Entropy of the five-colouring problem on a two-dimensional net with coordination 4 and 6

The infinite net has sites A, B and C in each cell (x,y). The bonds are A–B, A–B(−1,0), A–C, A–C(0,−1), B–B(0,1), B–C, B–C(1,−1), C–C(0,1) and their translates, where a bare letter means cell 0. Each site has one of the colours a, b, c, d, e, and δᵢⱼ is 1 for equal colours and 0 otherwise. The Boltzmann weight has a factor (1 − δᵢⱼ) for each bond. Z sums these weights on a box of N sites with free boundaries. Bound p = lim (ln Z)/N, the entropy per site.

Bounds are rounded outwards (lower ones down, upper ones up). Gaps and percentages come from the printed numbers.

Label sublattices by x + y mod 2, and give the states a, b, c, d, e independent probabilities (1/2, 0, 1/2, 0, 0) on A; (0, 0, 0, 0, 1) on B₀ and C₁; (0, 1/2, 0, 1/2, 0) on B₁ and C₀, which breaks no exclusion. No state has an entropy above p, so p ≥ 0.4620.

Order the sites by y, then x, then letter, and write the weight as a product of one factor W per site, which depends on that site and on a few earlier ones, its shield. Summing over the last site turns its W into a number R(shield), and so on backwards, so each site multiplies Z by between min R and max R. Moving a positive factor from some sites in one W to their translates in another leaves p unchanged, and can make R more even. Each site is numbered 0, and its shield 1, 2, … is the first k of its list, but always includes those before the semicolon, with which it interacts.
A: B(−1,0), C(0,−1); C(1,−1), B(0,−1), C(−1,0), C(2,−1), B(1,−1), B(−2,0), C(−2,0)
B: A, C(1,−1), B(0,−1); C(0,−1), C(2,−1), B(−1,0), B(1,−1), C(−1,0), C(3,−1)
C: B, A, C(0,−1); B(−1,0), C(−1,0), C(1,−1), B(−2,0), C(2,−1), C(−2,0)
Shield states are listed up to permuting the colours. States that break an exclusion within the shield cannot occur, and are left out.

With nothing moved, only the sites that interact with site 0 matter.
A: With the exclusion already obeyed on 1–2, W = (1 − δ₀₁)(1 − δ₀₂), and R = 3 always.
B: W = (1 − δ₀₁)(1 − δ₀₂)(1 − δ₀₃), so R(aaa) = 4, R(aab) = R(aba) = R(abb) = 3, R(abc) = 2.
C: With the exclusion already obeyed on 1–2 and 2–3, W = (1 − δ₀₁)(1 − δ₀₂)(1 − δ₀₃), so R(aba) = 3, R(abc) = 2.
Hence 3 × 2 × 2 ≤ e^(3p) ≤ 3 × 4 × 3, and 0.828 ≤ p ≤ 1.195.

At k = 3, move factors from 1,2 of B to 0,3 of A.
A: With the exclusion already obeyed on 1–2, W = (1 − δ₀₁)(1 − δ₀₂) · (4/3)^δ₀₃, so R(aba) = R(abb) = 3, R(abc) = 4/3 + 2 = 10/3.
B: W = (1 − δ₀₁)(1 − δ₀₂)(1 − δ₀₃) · (3/4)^δ₁₂, so R(aaa) = R(aba) = R(abb) = 4×3/4 = 3, R(aab) = 3×3/4 = 9/4, R(abc) = 2.
C: With the exclusion already obeyed on 1–2 and 2–3, W = (1 − δ₀₁)(1 − δ₀₂)(1 − δ₀₃), so R(aba) = 3, R(abc) = 2.
Hence 3 × 2 × 2 ≤ e^(3p) ≤ 10/3 × 3 × 3, and 0.828 ≤ p ≤ 1.134.

At k = 4, move factors from 1,2 of B to 0,3 of A; 1,3 of B to 0,4 of A; 2,3 of B to 0,4 of C and 1,3 of C to 0,4 of B.
A: With the exclusion already obeyed on 1–2 and 2–4, W = (1 − δ₀₁)(1 − δ₀₂) · (6/5)^(δ₀₃ + δ₀₄), so R(abaa) = R(abba) = 3, R(abac) = R(abbc) = R(abca) = 6/5 + 2 = 16/5, R(abcc) = 36/25 + 2 = 86/25, R(abcd) = 2×6/5 + 1 = 17/5.
B: With the exclusion already obeyed on 1–4 and 3–4, W = (1 − δ₀₁)(1 − δ₀₂)(1 − δ₀₃) · (5/6)^(δ₁₂ + δ₁₃ + δ₂₃) · (3/2)^δ₀₄, so R(aaab) = 125/144 + 3×125/216 = 125/48, R(aabc) = R(abac) = R(abbc) = 5/4 + 2×5/6 = 35/12, R(abab) = R(abcd) = 3×5/6 = 5/2, R(abcb) = 2.
C: With the exclusion already obeyed on 1–2, 2–3, 2–4 and 3–4, W = (1 − δ₀₁)(1 − δ₀₂)(1 − δ₀₃) · (6/5)^δ₀₄ · (2/3)^δ₁₃, so R(abac) = 4/5 + 2×2/3 = 32/15, R(abca) = 2, R(abcd) = 6/5 + 1 = 11/5.
Hence 3 × 2 × 2 ≤ e^(3p) ≤ 86/25 × 35/12 × 11/5, and 0.828 ≤ p ≤ 1.032.

Next, arbitrary moved factors are optimized for each side separately, the lower one by a local search. The upper bound is then the Markov entropy decomposition, which replaces the entropy per site by that of a site given its shield. Gaps are relative to Δ ≈ 0.977, the midpoint of the best bounds.
k | shield states | p ≥ | p ≤ | gap/Δ | time
2 | 8 | 0.828 | 1.195 | 38% | 0.06 s
3 | 10 | 0.828 | 1.134 | 31% | 0.07 s
4 | 17 | 0.828 | 1.011 | 19% | 0.07 s
5 | 57 | 0.919 | 1.010 | 9.3% | 0.1 s
6 | 181 | 0.958 | 0.995 | 3.8% | 0.2 s
7 | 694 | 0.966 | 0.990 | 2.5% | 0.4 s
8 | 3,116 | 0.9737 | 0.9800 | 0.64% | 7 s
9 | 12,932 | 0.9748 | 0.9793 | 0.46% | 38 s

Adding B(−2,0) for A, C(−1,0) for B and C(2,−1) for C at k = 8 divides the gap by 3.8, while adding C(1,−1) for A at k = 3 removes 17% of it. The Bethe approximation, 1.0144, lies 3.6% of Δ above the best upper bound. At k = 6, the upper bound is 1.195 with nothing moved, no better with one-site factors, 1.013 with pairs, 0.996 with triples and 0.995 with four-site factors, as with all factors.